Stretching zero-point energy of cyclopropanecarbonyl fluoride

Consider the 5 bonds to hydrogen of cyclopropanecarbonyl fluoride (SMILES O=C(F)C1CC1), with the dihedral O–C–C–H near 180°, leaving out all other motion: 1 is C–H (1.091 Å, a = 1.92 Å⁻¹); 2 and 3 are C–H (1.093 Å, a = 1.93 Å⁻¹); 4 and 5 are C–H (1.093 Å, a = 1.92 Å⁻¹). With Δrᵢ a bond's extension and aᵢ its Morse parameter, let xᵢ = aᵢΔrᵢ ∈ ℝ, pᵢ = −i∂/∂xᵢ and yᵢ = 1 − exp(−xᵢ). Wilson's kinetic matrix and B3LYP/def2-SVP force constants, rounded and without couplings under 0.4%, give symmetric matrices g and f. In cm⁻¹, H = p·gp + y·fy, with

p·gp = 66.8(p₁² + p₄² + p₅²) + 67.5(p₂² + p₃²) − 4.5(p₂p₄ + p₃p₅),
y·fy = 38400y₁² + 37700(y₂² + y₃²) + 38200(y₄² + y₅²).

Bound its lowest eigenvalue E. All claims are about this model, not about experiment.

Bounds, including any figure marked "at least", are rounded outwards (lower ones down, upper ones up); within lower bounds, ε and d·η/2 are rounded up, and the bonds' energies down, while the full N is shrunk slightly. The percentages below come from the printed numbers.

Uncoupled, each bond would be a Morse oscillator with energy √(gᵢᵢfᵢᵢ) − gᵢᵢ/4, in all 1584.8992 + 2·1578.3523 + 2·1580.7229 = 7903.0496. Since |2gᵢⱼpᵢpⱼ| ≤ ε(gᵢᵢpᵢ² + gⱼⱼpⱼ²) for ε = |gᵢⱼ|/√(gᵢᵢgⱼⱼ), and likewise for f, paying for the cross terms leaves the shares (1, 0.966, 0.966, 0.966, 0.966) of the gᵢᵢ and (1, 1, 1, 1, 1) of the fᵢᵢ. So E ≥ 1584.89 + 2·1551.57 + 2·1553.89 = 7795.81, and with one quantum in bond 2 the next level is at least 10801.15.

Completing a square with any vector field F(x) gives p·gp ≥ div F − F·g⁻¹F. Take F = N(y − η) for a matrix N with diagonal d, so that div F = Σdᵢ(1 − yᵢ), and put η = f⁻¹d/2. What remains is a quadratic form, and

E ≥ tr N − d·η/2 whenever f − Nᵀg⁻¹N ⪰ 0.

For N = diag(1601.5, 1568.2, 1568.2, 1570.4, 1570.4) that matrix has the pivots 4.76, 1230, 1230, 5.13, 5.13, and E ≥ 7878.7 − 81.60. The choice N = √(gf) makes the matrix vanish. Its trace is half the sum of the harmonic frequencies 3138.7, 3138.7, 3203.2, 3245.7, 3245.7, which before their rounding is at least 7986.0031. It has d = (1601.60, 1595.00, 1595.00, 1597.20, 1597.20) and η = (0.0209, 0.0212, 0.0212, 0.0209, 0.0209), whose unrounded values give d·η/2 ≤ 83.8312. A rounded version that passes the test exactly is N = [1601.59, 0, 0, 0, 0; 0, 1595, 0, −26.92, 0; 0, 0, 1595, 0, −26.92; 0, −26.57, 0, 1597.19, 0; 0, 0, −26.57, 0, 1597.19], which gives 7902.139.

From above, take the product of exp(−bᵢ(1 − mᵢ)xᵢ + bᵢyᵢ), with b = (23.98, 23.63, 23.63, 23.91, 23.91) and means ⟨y⟩ = m = (0.0209, 0.0212, 0.0212, 0.0209, 0.0209). Its energy is 3909.210 (kinetic) + 3909.807 (variances) + 84.034 (m·fm). Ritz's method multiplies it by polynomials in y. Each distance below is to the best opposite bound, 7902.178270 or 7902.178271, relative to the anharmonic correction 83.8312.

method | bound | distance | time
N diagonal | ≥ 7797.10 | 125% | 30 ms
N on bonds that meet (9 entries) | ≥ 7902.1719 | 0.0076% | 20 ms
N full (25 entries) | ≥ 7902.1719 | 0.0076% | 4 ms
degree 0 (1 function) | ≤ 7903.05 | 1.0% | 20 ms
degree 2 (21 functions) | ≤ 7902.191 | 0.015% | 20 ms
degree 4 (126 functions) | ≤ 7902.178282 | 1.4×10⁻⁵% | 30 ms
degree 6 (462 functions) | ≤ 7902.178271 | 1.2×10⁻⁶% | 40 ms

Temple's inequality, with the variance 0.0007598 at degree 6 and the next level's bound 10801.15, gives E ≥ 7902.178270. That beats the full N. So 7902.178270 ≤ E ≤ 7902.178271 for cyclopropanecarbonyl fluoride, and the uncoupled value is too high by at least 0.87.

Forcing some entries of N to zero, and maximizing its trace again, shows what the 5 kinds of pair with the largest |NᵢⱼNⱼᵢ| are worth; the loss is the fall in the lower bound. Couplings are relative to the geometric mean of the diagonal, and the correlation of the y's is the Ritz state's.

pairs | bonds | in g | in f | correlation | loss
(2,4) (3,5) | C–H, C–H | −0.034 | 0 | −0.017 | 100
(1,2) (1,3) | C–H, C–H | 0 | 0 | 0.000 | <0.3
(1,4) (1,5) | C–H, C–H | 0 | 0 | 0.000 | <0.3
(2,3) | C–H, C–H | 0 | 0 | 0.000 | <0.3
(2,5) (3,4) | C–H, C–H | 0 | 0 | 0.000 | <0.3

For other masses, recalculate the full N, and the Ritz value at degree 6 with b and m adapted to the new g. A deuteron on bond 1 makes g₁₁ = 35.99 and 7483.8670 ≤ E ≤ 7483.8734. A deuteron on bond 2 makes g₂₂ = 36.37 and 7485.4348 ≤ E ≤ 7485.4423. A deuteron on bond 4 makes g₄₄ = 35.99 and 7484.7246 ≤ E ≤ 7484.7320. In this model deuterium therefore prefers bond 1 (C–H), by at least 0.85 cm⁻¹.

Gaps and ratios use the printed bounds unless stated. Intermediate decimals and uncertified values are each rounded from full precision. The final lower bound is from Temple's inequality. The rounded N that is printed proves less.